Temple's bound as a function of the coupling for a quadratic-plus-quartic potential in two dimensions

(a) A particle in two dimensions has H = −∇² + V with V = 4r² + gP and P = 2r⁴ + r² (ħ²/2m = 1). E₀ is its lowest energy with angular momentum ℓ = 3. Enclose E₀ by explicit functions of a small g ≥ 0.
(b) As in (a), with P = r⁴ + r².
(c) As in (a), with P = r⁴ + 2r².

Bounds are rounded outwards (lower ones down, upper ones up). Percentage gaps come from the rounded numbers as printed.

(a) Writing ψ = r³e^(3iθ)f(r) makes f a radial function in 8 dimensions, with ∇²f = f″ + 7f′/r and weight r⁷.

At g = 0, φ = e^(−r²) has energy 16 and the next level is 24. As P ≥ 0, the next level stays at or above 24. Averaging over the normalized φ², ⟨rⁿ⁺²⟩/⟨rⁿ⟩ = (n + 8)/4, so ⟨r²⟩ = 2, ⟨r⁴⟩ = 5, ⟨r⁶⟩ = 15, ⟨r⁸⟩ = 105/2, ⟨r¹⁰⟩ = 210, ⟨r¹²⟩ = 945, ⟨r¹⁴⟩ = 4725 and ⟨r¹⁶⟩ = 51975/2. Then
  ⟨P⟩ = ⟨2r⁴ + r²⟩ = 10 + 2 = 12
  ⟨P²⟩ = ⟨4r⁸ + 4r⁶ + r⁴⟩ = 210 + 60 + 5 = 275
so for g < 2/3, Temple's inequality puts E₀ between η = 16 + 12g and η − 131g²/(8 − 12g).

The state f = (1 + gh)φ with h = −r⁴/8 − 3r²/4 + 17/8 has ⟨h⟩ = 0 and cancels the first order, leaving (H − η)f = g²Rφ with R = (P − 12)h = −r⁸/4 − 13r⁶/8 + 5r⁴ + 89r²/8 − 51/2. Here
  ⟨h²⟩ = ⟨r⁸/64 + 3r⁶/16 + r⁴/32 − 51r²/16 + 289/64⟩ = 105/128 + 45/16 + 5/32 − 51/8 + 289/64 = 247/128
  ⟨R⟩ = ⟨−r⁸/4 − 13r⁶/8 + 5r⁴ + 89r²/8 − 51/2⟩ = −105/8 − 195/8 + 25 + 89/4 − 51/2 = −63/4
  ⟨hR⟩ = ⟨r¹²/32 + 25r¹⁰/64 + r⁸/16 − 275r⁶/32 + 175r⁴/32 + 2737r²/64 − 867/16⟩ = 945/32 + 2625/32 + 105/32 − 4125/32 + 875/32 + 2737/32 − 867/16 = 357/8
  ⟨R²⟩ = ⟨r¹⁶/16 + 13r¹⁴/16 + 9r¹²/64 − 349r¹⁰/16 + 51r⁸/32 + 1553r⁶/8 − 8399r⁴/64 − 4539r²/8 + 2601/4⟩ = 51975/32 + 61425/16 + 8505/64 − 36645/8 + 5355/64 + 23295/8 − 41995/64 − 4539/4 + 2601/4 = 183707/64
So the squared norm is N = 1 + 247g²/128, and the form of H − η is q = 357g³/8 − 63g²/4. With Δ = 8 − 12g, Temple's inequality reads (Δq − g⁴⟨R²⟩)/(ΔN − q) ≤ E₀ − η ≤ q/N while ΔN > q, that is
  (−126g² + 546g³ − 217979g⁴/64)/(8 − 12g + 499g²/16 − 2169g³/32) ≤ E₀ − η ≤ (357g³/8 − 63g²/4)/(1 + 247g²/128)
Both sides start with the second-order term −63g²/4.

The earlier formula gives the better lower bound at g = 1/5. At three couplings, the best bounds on E₀ and their gap as a share of the second-order term are
g | lower | upper | numerical (uncertified) | size of that term | gap
1/24 | 16.47489 | 16.47597 | 16.47545 | 0.0273 | 4.0%
1/10 | 17.050 | 17.090 | 17.075 | 0.158 | 25%
1/5 | 17.46 | 18.15 | 17.98 | 0.630 | 110%

(b) At g = 0, φ = e^(−r²) has energy 16 and the next level is 24. As P ≥ 0, the next level stays at or above 24. Averaging over the normalized φ², ⟨rⁿ⁺²⟩/⟨rⁿ⟩ = (n + 8)/4, so ⟨r²⟩ = 2, ⟨r⁴⟩ = 5, ⟨r⁶⟩ = 15, ⟨r⁸⟩ = 105/2, ⟨r¹⁰⟩ = 210, ⟨r¹²⟩ = 945, ⟨r¹⁴⟩ = 4725 and ⟨r¹⁶⟩ = 51975/2. Then
  ⟨P⟩ = ⟨r⁴ + r²⟩ = 5 + 2 = 7
  ⟨P²⟩ = ⟨r⁸ + 2r⁶ + r⁴⟩ = 105/2 + 30 + 5 = 175/2
so for g < 8/7, Temple's inequality puts E₀ between η = 16 + 7g and η − (77/2)g²/(8 − 7g).

The state f = (1 + gh)φ with h = −r⁴/16 − 7r²/16 + 19/16 has ⟨h⟩ = 0 and cancels the first order, leaving (H − η)f = g²Rφ with R = (P − 7)h = −r⁸/16 − r⁶/2 + 19r⁴/16 + 17r²/4 − 133/16. Here
  ⟨h²⟩ = ⟨r⁸/256 + 7r⁶/128 + 11r⁴/256 − 133r²/128 + 361/256⟩ = 105/512 + 105/128 + 55/256 − 133/64 + 361/256 = 293/512
  ⟨R⟩ = ⟨−r⁸/16 − r⁶/2 + 19r⁴/16 + 17r²/4 − 133/16⟩ = −105/32 − 15/2 + 95/16 + 17/2 − 133/16 = −149/32
  ⟨hR⟩ = ⟨r¹²/256 + 15r¹⁰/256 + 9r⁸/128 − 353r⁶/256 + 9r⁴/128 + 2223r²/256 − 2527/256⟩ = 945/256 + 1575/128 + 945/256 − 5295/256 + 45/128 + 2223/128 − 2527/256 = 877/128
  ⟨R²⟩ = ⟨r¹⁶/256 + r¹⁴/16 + 13r¹²/128 − 55r¹⁰/32 − 461r⁸/256 + 589r⁶/32 − 215r⁴/128 − 2261r²/32 + 17689/256⟩ = 51975/512 + 4725/16 + 12285/128 − 5775/16 − 48405/512 + 8835/32 − 1075/128 − 2261/16 + 17689/256 = 29799/128
So the squared norm is N = 1 + 293g²/512, and the form of H − η is q = 877g³/128 − 149g²/32. With Δ = 8 − 7g, Temple's inequality reads (Δq − g⁴⟨R²⟩)/(ΔN − q) ≤ E₀ − η ≤ q/N while ΔN > q, that is
  (−149g²/4 + 2797g³/32 − 17969g⁴/64)/(8 − 7g + 591g²/64 − 5559g³/512) ≤ E₀ − η ≤ (877g³/128 − 149g²/32)/(1 + 293g²/512)
Both sides start with the second-order term −149g²/32.

At three couplings, the last bounds on E₀ and their gap as a share of the second-order term are
g | lower | upper | numerical (uncertified) | size of that term | gap
1/13 | 16.51310 | 16.51412 | 16.51362 | 0.0276 | 3.7%
1/5 | 17.219 | 17.272 | 17.254 | 0.186 | 28%
1/3 | 17.63 | 18.09 | 17.97 | 0.517 | 89%

(c) At g = 0, φ = e^(−r²) has energy 16 and the next level is 24. As P ≥ 0, the next level stays at or above 24. Averaging over the normalized φ², ⟨rⁿ⁺²⟩/⟨rⁿ⟩ = (n + 8)/4, so ⟨r²⟩ = 2, ⟨r⁴⟩ = 5, ⟨r⁶⟩ = 15, ⟨r⁸⟩ = 105/2, ⟨r¹⁰⟩ = 210, ⟨r¹²⟩ = 945, ⟨r¹⁴⟩ = 4725 and ⟨r¹⁶⟩ = 51975/2. Then
  ⟨P⟩ = ⟨r⁴ + 2r²⟩ = 5 + 4 = 9
  ⟨P²⟩ = ⟨r⁸ + 4r⁶ + 4r⁴⟩ = 105/2 + 60 + 20 = 265/2
so for g < 8/9, Temple's inequality puts E₀ between η = 16 + 9g and η − (103/2)g²/(8 − 9g).

The state f = (1 + gh)φ with h = −r⁴/16 − 9r²/16 + 23/16 has ⟨h⟩ = 0 and cancels the first order, leaving (H − η)f = g²Rφ with R = (P − 9)h = −r⁸/16 − 11r⁶/16 + 7r⁴/8 + 127r²/16 − 207/16. Here
  ⟨h²⟩ = ⟨r⁸/256 + 9r⁶/128 + 35r⁴/256 − 207r²/128 + 529/256⟩ = 105/512 + 135/128 + 175/256 − 207/64 + 529/256 = 397/512
  ⟨R⟩ = ⟨−r⁸/16 − 11r⁶/16 + 7r⁴/8 + 127r²/16 − 207/16⟩ = −105/32 − 165/16 + 35/8 + 127/8 − 207/16 = −201/32
  ⟨hR⟩ = ⟨r¹²/256 + 5r¹⁰/64 + 31r⁸/128 − 253r⁶/128 − 307r⁴/128 + 299r²/16 − 4761/256⟩ = 945/256 + 525/32 + 3255/256 − 3795/128 − 1535/128 + 299/8 − 4761/256 = 2547/256
  ⟨R²⟩ = ⟨r¹⁶/256 + 11r¹⁴/128 + 93r¹²/256 − 281r¹⁰/128 − 273r⁸/32 + 4055r⁶/128 + 10333r⁴/256 − 26289r²/128 + 42849/256⟩ = 51975/512 + 51975/128 + 87885/256 − 29505/64 − 28665/64 + 60825/128 + 51665/256 − 26289/64 + 42849/256 = 192301/512
So the squared norm is N = 1 + 397g²/512, and the form of H − η is q = 2547g³/256 − 201g²/32. With Δ = 8 − 9g, Temple's inequality reads (Δq − g⁴⟨R²⟩)/(ΔN − q) ≤ E₀ − η ≤ q/N while ΔN > q, that is
  (−201g²/4 + 1089g³/8 − 238147g⁴/512)/(8 − 9g + 799g²/64 − 8667g³/512) ≤ E₀ − η ≤ (2547g³/256 − 201g²/32)/(1 + 397g²/512)
Both sides start with the second-order term −201g²/32.

At three couplings, the last bounds on E₀ and their gap as a share of the second-order term are
g | lower | upper | numerical (uncertified) | size of that term | gap
1/14 | 16.61333 | 16.61455 | 16.61396 | 0.0320 | 3.8%
1/6 | 17.333 | 17.375 | 17.360 | 0.174 | 24%
1/3 | 17.90 | 18.70 | 18.52 | 0.698 | 115%